Three electrons on a ring with two barriers

Three electrons (ħ = m = 1) move in the continuum on a ring of circumference 8, with −4 ≤ x ≤ 4, in the potential v(x) = 0.2χ[−2.25, −1.75] + 0.2χ[1.75, 2.25], where χ is 1 on its interval and 0 elsewhere. They have the softened Coulomb repulsion w(r) = 2/√(r² + 0.25) along the chord r = (8/π)|sin(πΔx/8)|. E is the lowest doublet without flux. What does a flux Φ of half a quantum do?

Bounds, including those on w and one-electron levels, are rounded outwards (lower ones down, upper ones up). Gaps come from the printed numbers.

The lowest one-electron levels are:
Φ | orbital | free wavenumber | energy to first order in v | certified at least
0 | 1 | 0 | 0 + 0.025 | 0.023
0 | 2, 3 | ±(1/4)π | 0.308 + 0.025 ± 0.024 | 0.309, 0.356
0 | 4, 5 | ±(1/2)π | 1.234 + 0.025 ± 0.023 | 1.236, 1.281
½ | 1, 2 | ±(1/8)π | 0.077 + 0.025 ± 0 | 0.100, 0.100
½ | 3, 4 | ±(3/8)π | 0.694 + 0.025 ± 0 | 0.719, 0.719
Dropping w gives E ≥ 2 × 0.023 + 0.309 = 0.355, and w ≥ w(8/π) ≥ 0.770 for each of three pairs raises that to 2.665.

A preliminary trial state gives E ≤ 3.76. Bazley's inequality w ≥ P[P(w + c)⁻¹P]⁻¹P − c holds for any projection P and shift c > 0. If P keeps the orbital products with energy under the cutoff 3.76 + 3c, all others stay at or above 3.76, and a finite matrix gives the bound. Projected singly, the pairs in the orbitals (1,1,2), even or odd under exchange, would trade means for harmonic means:
pair | number | ⟨w⟩ | 1/⟨1/(w + 0.5)⟩ − 0.5
(1,1) even | 1 | 1.498 | 1.221
(1,2) odd | 1.5 | 1.508 − 0.566 ≈ 0.942 | 0.906
(1,2) even | 0.5 | 1.508 + 0.566 ≈ 2.074 | 1.728
First order is about 0.355 + 1.498 + 1.5 × 0.942 + 0.5 × 2.074 ≈ 4.303. The cutoff 5.26 keeps 85 doublets and gives 3.754. The best trial state's main configurations in the first eight orbitals have these uncertified weights.
orbitals | energy | in that matrix's lowest state | in the best trial state
(1,1,2) | 2 × 0.023 + 0.309 = 0.355 | 0.7097 | 0.7072
(2,3,3) | 0.309 + 2 × 0.356 = 1.021 | 0.1591 | 0.1583
(1,2,5) | 0.023 + 0.309 + 1.281 = 1.613 | 0.0576 | 0.0581
(1,3,4) | 0.023 + 0.356 + 1.236 = 1.615 | 0.0569 | 0.0576
(3,4,5) | 0.356 + 1.236 + 1.281 = 2.873 | 0.0060 | 0.0066
(2,4,4) | 0.309 + 2 × 1.236 = 2.781 | 0.0039 | 0.0042
(2,5,5) | 0.309 + 2 × 1.281 = 2.871 | 0.0033 | 0.0036
all others | – | 0.0035 | 0.0044

Rayleigh–Ritz gives upper bounds, and gaps are relative to w's effect, 3.40.
c | cutoff | states | lower | upper | gap | time
0.5 | 5.26 | 85 | 3.7548 | 3.7596 | 0.14% | 60 ms
2 | 9.76 | 244 | 3.75733 | 3.75822 | 0.026% | 0.11 s
5 | 18.76 | 642 | 3.75783 | 3.75797 | 0.0041% | 0.37 s
10 | 33.76 | 1596 | 3.757914 | 3.757929 | 0.00044% | 2.8 s
So 3.757914 ≤ E ≤ 3.757929. The trial state has ⟨Σw⟩ ≈ 3.10 and largest natural occupations 1.542, 0.934, 0.383, 0.074.

The same method encloses the other states.
state | bound without w | main orbitals and weight | lower | upper | minus E
lowest quartet at Φ = 0 | 0.688 | (1,2,3), 97% | 3.7328738 | 3.7328786 | [−0.0250552, −0.0250354]
lowest doublet at Φ = ½ | 0.300 | degenerate | 3.687177 | 3.687191 | [−0.070752, −0.070723]
lowest quartet at Φ = ½ | 0.919 | degenerate | 3.9638838 | 3.9638886 | [0.2059548, 0.2059746]
The flux lowers the ground state by between 0.0456828 and 0.0457016. The ground state is a quartet at Φ = 0 and a doublet at Φ = ½.

Other repulsions give:
w | ground state at Φ = 0 | at Φ = ½ | shift
0.2/√(r² + 0.25) | doublet [0.74307, 0.74311] | doublet [0.68749, 0.68753] | [−0.05562, −0.05554]
0.5/√(r² + 0.25) | doublet [1.29489, 1.29498] | doublet [1.23674, 1.23683] | [−0.05824, −0.05806]
1/√(r² + 0.25) | doublet [2.15759, 2.15774] | doublet [2.09412, 2.09426] | [−0.06362, −0.06333]
3/√(r² + 0.25) | quartet [5.21582, 5.21588] | doublet [5.20477, 5.20497] | [−0.01111, −0.01085]